35 + 7 unequal charges on the sphere S⁴ with the Coulomb repulsion 1/r

42 classical particles lie on the unit sphere in ℝ⁵: 35 of kind A with charge q = 1 and 7 of kind B with charge q = 4. A pair at chord distance r has the energy qq′ times 1/r. Enclose the lowest total energy E₀.

Bounds are rounded outwards (lower ones down, upper ones up). Unless stated otherwise, gaps come from the printed bounds, and shares of the gap are rounded so that they add up.

With t = x·y = 1 − r²/2, two unit charges have f(t) = 1/(2 − 2t)^(1/2). The zonal polynomials of S⁴ are P₁ = t, P₂ = (5t² − 1)/4, P₃ = (7t³ − 3t)/4, P₄ = (21t⁴ − 14t² + 1)/8, … By the addition theorem, Σ_ij z_i z_j P_k(t_ij) ≥ 0 for any weights z.

First take z = q. Then any h = Σ c_k P_k ≤ f with c₁, c₂, … ≥ 0 gives E₀ ≥ [3969c₀ − 147h(1)]/2, as Σq = 63 and Σq² = 147. That is the Delsarte–Yudin problem for M = 27 equal particles. If their low multipoles vanished, a particle's partners would have Σ t^j = M⟨t^j⟩ − 1, with the uniform average ⟨t^j⟩, that is −1, 4.4, −1, 1.3143, −1, … The best h of degree m touches f at the nodes t of their Gauss or Radau rule, with weights w, and proves 73.5 Σ w f. The table uses the unrounded t and w.
m | t (w) | f(t) | lower bound
1 | −1/26 (26) | 0.6939 | 1326.0
2 | −1 (3.99), 0.136 (22.01) | 0.5000, 0.7607 | 1377.2
3 | −0.509 (11.21), 0.318 (14.79) | 0.5757, 0.8564 | 1405.1
4 | −1 (0.79), −0.404 (12.05), 0.354 (13.16) | 0.5000, 0.5968, 0.8795 | 1408.38

A single h touches f at the same t for all pairs, whatever their charges. Instead give pairs of the kinds a and b their own h_ab = c_ab + Σ G_k[a, b] P_k ≤ f. If the matrices G_k are positive semidefinite, each multipole term T_k = ½ Σ_ij q_i q_j G_k[a_i, a_j] P_k(t_ij) is nonnegative, and E is a constant plus Σ_pairs qq′(f − h_ab) + Σ T_k. A certificate of degree 4, checked in interval arithmetic, is
h_AA = 0.778275 + 0.4948 P₁ + 0.35026 P₂ + 0.22216 P₃ + 0.0884 P₄
h_AB = 0.771887 + 0.45722 P₁ + 0.28395 P₂ + 0.13762 P₃ + 0.03539 P₄
h_BB = 0.762478 + 0.4225 P₁ + 0.2302 P₂ + 0.08526 P₃ + 0.01417 P₄
The G_k pass an exact positivity test, with determinants 2.9×10⁻⁶, 2.2×10⁻⁶, 2.1×10⁻⁶, 1.8×10⁻⁷. The constant is qq′c_ab for each pair, less ½q² Σ_k G_k[a, a] for each particle:
E₀ ≥ 595 × 0.778275 + 980 × 0.771887 + 336 × 0.762478 − 17.5 × 1.15562 − 56 × 0.75213 = 1413.372863.

Semidefinite programs give the best certificates. The middle columns are the dual optimum's nearest shell with at least 0.05 partners, as t (partners), and are uncertified.
degree | A around A | A around B | B around B | lower bound | seconds
1 | 0.005 (34) | −0.045 (35) | −0.097 (6) | 1326.6 | 0.05
2 | 0.206 (29.24) | 0.124 (28.44) | 0.035 (5.61) | 1378.3 | 0.07
4 | 0.526 (13.3) | 0.307 (20.1) | 0.121 (4.13) | 1413.376 | 0.1
5 | 0.561 (11.68) | 0.34 (16.31) | 0.122 (5.07) | 1415.56 | 0.1
6 | 0.565 (11.95) | 0.361 (13.1) | 0.145 (5.58) | 1416.205 | 0.2
10 | 0.565 (11.73) | 0.36 (13.64) | 0.143 (5.39) | 1416.207 | 0.3
18 | 0.565 (11.73) | 0.36 (13.64) | 0.143 (5.39) | 1416.207 | 0.6

The best of 800 numerical descents has its nearest pairs in these ranges (up to four in a row).
pairs | t (partners) | energy of all such pairs
A around A | 0.65 to 0.41 (10.86), 0.26 to 0.09 (3.83), 0.03 to 0.01 (2.06), −0.05 to −0.13 (4.97) | 468.160
A around B | 0.47 to 0.33 (14), 0.23 (0.86), −0.09 (1.71), −0.23 to −0.29 (5.57) | 708.578
B around B | 0.2 (1.14), 0.1 (3.43), −0.42 (0.86), −0.6 (0.57) | 240.168
So 1416.207 ≤ E₀ ≤ 1416.906. Relative to the correlation energy (the 111.9 saved over random positions), the gap is 7.6% with a single h of degree 4, and with matrices 81% at degree 1, 35% at 2, 3.2% at 4, 1.2% at 5, 0.63% at 6, 0.62% at 10 and 0.62% at 18.

From unrounded values, the last gap comes from f − h on AA pairs (29%), f − h on AB pairs (28%), T₆ (13%), T₃ (9%) and other terms, each no larger (21% in all). In the degree-18 certificate, the top eigenvectors of G₁, G₂, …, times the charges, weight a B 3.62, 3.02, 2.14, 1, −0.22, −1.59 times as much as an A, against the charge ratio 4.